23 free fermions in a polyomino of 14 squares

· A B C D ·
· E F G H I
J K L M N ·

A to N are unit squares. Spinless fermions fill the lowest 23 levels λₙ of the continuum −∇² in their union, which has hard walls. Bound each level and the total energy. Do these levels obey Pólya's conjecture?

Bounds are rounded outwards (lower ones down, upper ones up), and the levels' ratios to Pólya's bound are rounded down. Gaps and percentages come from the printed bounds.

With area 14, the Li–Yau bound on the sum is 2π×23²/14 ≥ 237.4. Cutting the region into rectangles, and freeing each side that isn't entirely wall, lowers every level. A rectangle's levels are π² times the sum of (half-waves/length)² along x and y:

piece | size | hard on | levels/π²
ABCDEFGHKLMN | 4×3 | bottom, top | 0 + (1/3)² = 1/9; (1/4)² + (1/3)² = 25/144; (1/2)² + (1/3)² = 13/36; 0 + (2/3)² = 4/9; (1/4)² + (2/3)² = 73/144; (3/4)² + (1/3)² = 97/144; (1/2)² + (2/3)² = 25/36; 0 + 1 = 1; (3/4)² + (2/3)² = 145/144; (1/4)² + 1 = 17/16; 1 + (1/3)² = 10/9; (1/2)² + 1 = 5/4; 1 + (2/3)² = 13/9; (3/4)² + 1 = 25/16; (5/4)² + (1/3)² = 241/144; 0 + (4/3)² = 16/9; (1/4)² + (4/3)² = 265/144; 1 + 1 = 2; (5/4)² + (2/3)² = 289/144; (1/2)² + (4/3)² = 73/36; (3/4)² + (4/3)² = 337/144; too high: (3/2)² + (1/3)² = 85/36
I | 1×1 | right, bottom, top | (1/2)² + 1 = 5/4; too high: (3/2)² + 1 = 13/4
J | 1×1 | left, bottom, top | (1/2)² + 1 = 5/4; too high: (3/2)² + 1 = 13/4

Hard partitions raise every level:

piece | size | levels/π²
ABCDEFGHKLMN | 4×3 | (1/4)² + (1/3)² = 25/144; (1/2)² + (1/3)² = 13/36; (1/4)² + (2/3)² = 73/144; (3/4)² + (1/3)² = 97/144; (1/2)² + (2/3)² = 25/36; (3/4)² + (2/3)² = 145/144; (1/4)² + 1 = 17/16; 1 + (1/3)² = 10/9; (1/2)² + 1 = 5/4; 1 + (2/3)² = 13/9; (3/4)² + 1 = 25/16; (5/4)² + (1/3)² = 241/144; (1/4)² + (4/3)² = 265/144; 1 + 1 = 2; (5/4)² + (2/3)² = 289/144; (1/2)² + (4/3)² = 73/36; (3/4)² + (4/3)² = 337/144; (3/2)² + (1/3)² = 85/36; (5/4)² + 1 = 41/16; (3/2)² + (2/3)² = 97/36; 1 + (4/3)² = 25/9; too high: (1/4)² + (5/3)² = 409/144
I, J | 1×1 | 1 + 1 = 2; too high: 1 + 2² = 5

Crouzeix–Raviart levels μₙ on triangles of diameter at most h give 1/λₙ ≤ 1/μₙ + (0.1893h)² (Liu). This proves λ₂₆ ≥ 29.3, which lets the Lehmann–Goerisch method turn 25 piecewise polynomial Ritz functions into lower bounds. Level by level, there are four lower bounds and two upper ones:

n | ≥ cut | ≥ enclosing 6×3 box | ≥ Liu | ≥ Lehmann | ≤ Ritz | ≤ partitioned
1 | 1.09 | 1.37 | 1.66 | 1.67037 | 1.67038 | 1.72
2 | 1.71 | 2.19 | 3.36 | 3.37601 | 3.37602 | 3.57
3 | 3.56 | 3.56 | 4.95 | 4.97024 | 4.97025 | 5.01
4 | 4.38 | 4.66 | 6.09 | 6.12876 | 6.12878 | 6.65
5 | 5.00 | 5.48 | 6.70 | 6.72917 | 6.72919 | 6.86
6 | 6.64 | 5.48 | 9.22 | 9.28937 | 9.28940 | 9.94
7 | 6.85 | 6.85 | 9.81 | 9.87209 | 9.87211 | 10.49
8 | 9.86 | 7.95 | 10.45 | 10.50748 | 10.50749 | 10.97
9 | 9.93 | 8.77 | 11.61 | 11.68480 | 11.68482 | 12.34
10 | 10.48 | 10.14 | 12.89 | 12.97064 | 12.97066 | 14.26
11 | 10.96 | 10.96 | 13.50 | 13.59921 | 13.59924 | 15.43
12 | 12.33 | 10.96 | 14.67 | 14.76199 | 14.76201 | 16.52
13 | 12.33 | 11.24 | 16.03 | 16.13110 | 16.13113 | 18.17
14 | 12.33 | 12.33 | 17.14 | 17.27579 | 17.27580 | 19.74
15 | 14.25 | 14.25 | 17.98 | 18.14587 | 18.14589 | 19.74
16 | 15.42 | 14.25 | 19.44 | 19.61519 | 19.61527 | 19.74
17 | 16.51 | 14.53 | 19.60 | 19.73920 | 19.73921 | 19.81
18 | 17.54 | 16.72 | 19.78 | 19.95298 | 19.95303 | 20.02
19 | 18.16 | 17.82 | 22.10 | 22.34317 | 22.34327 | 23.10
20 | 19.73 | 17.82 | 22.64 | 22.86173 | 22.86190 | 23.31
21 | 19.80 | 18.64 | 24.43 | 24.65356 | 24.65398 | 25.30
22 | 20.01 | 18.64 | 25.35 | 25.65019 | 25.65074 | 26.60
23 | 23.09 | 19.73 | 26.52 | 26.80902 | 26.81019 | 27.42

Below, bracketing sums the cut and partitioned columns, and the finer Liu row and the last row sum theirs. The other rows are separate runs. Rows with a polynomial degree use Lehmann–Goerisch and Ritz, on meshes that are plain or graded towards the re-entrant corners. Liu's totals are compared with the last upper bound.

method | size | total ≥ | total ≤ | gap/upper | time
bracketing | 3 and 3 pieces | 271 | 357 | 24% | –
Liu, h = 0.35 | 636 edges | 302.1 | – | 11% | 80 ms
Liu, h = 0.088 | 10608 edges | 335.9 | – | 0.84% | 2.5 s
degree 2 | 189 functions | no bound, as Ritz value 25 is 29.81 | 351.4 | – | 20 ms
degree 3 | 451 functions | 334.9 | 339.5 | 1.4% | 70 ms
degree 3, graded | 757 functions | 336.6 | 339.2 | 0.77% | 0.1 s
degree 5, graded | 3051 functions | 338.7379 | 338.7408 | 0.00086% | 0.4 s

Pólya's λₙ ≥ 4πn/14 holds for all 23: in order, the levels are at least 1.86, 1.88, 1.84, 1.70, 1.49, 1.72, 1.57, 1.46, 1.44, 1.44, 1.37, 1.37, 1.38, 1.37, 1.34, 1.36, 1.29, 1.23, 1.31, 1.27, 1.30, 1.29, 1.29 times as high. Summed, it would give 247.7, or 73% of the last upper bound.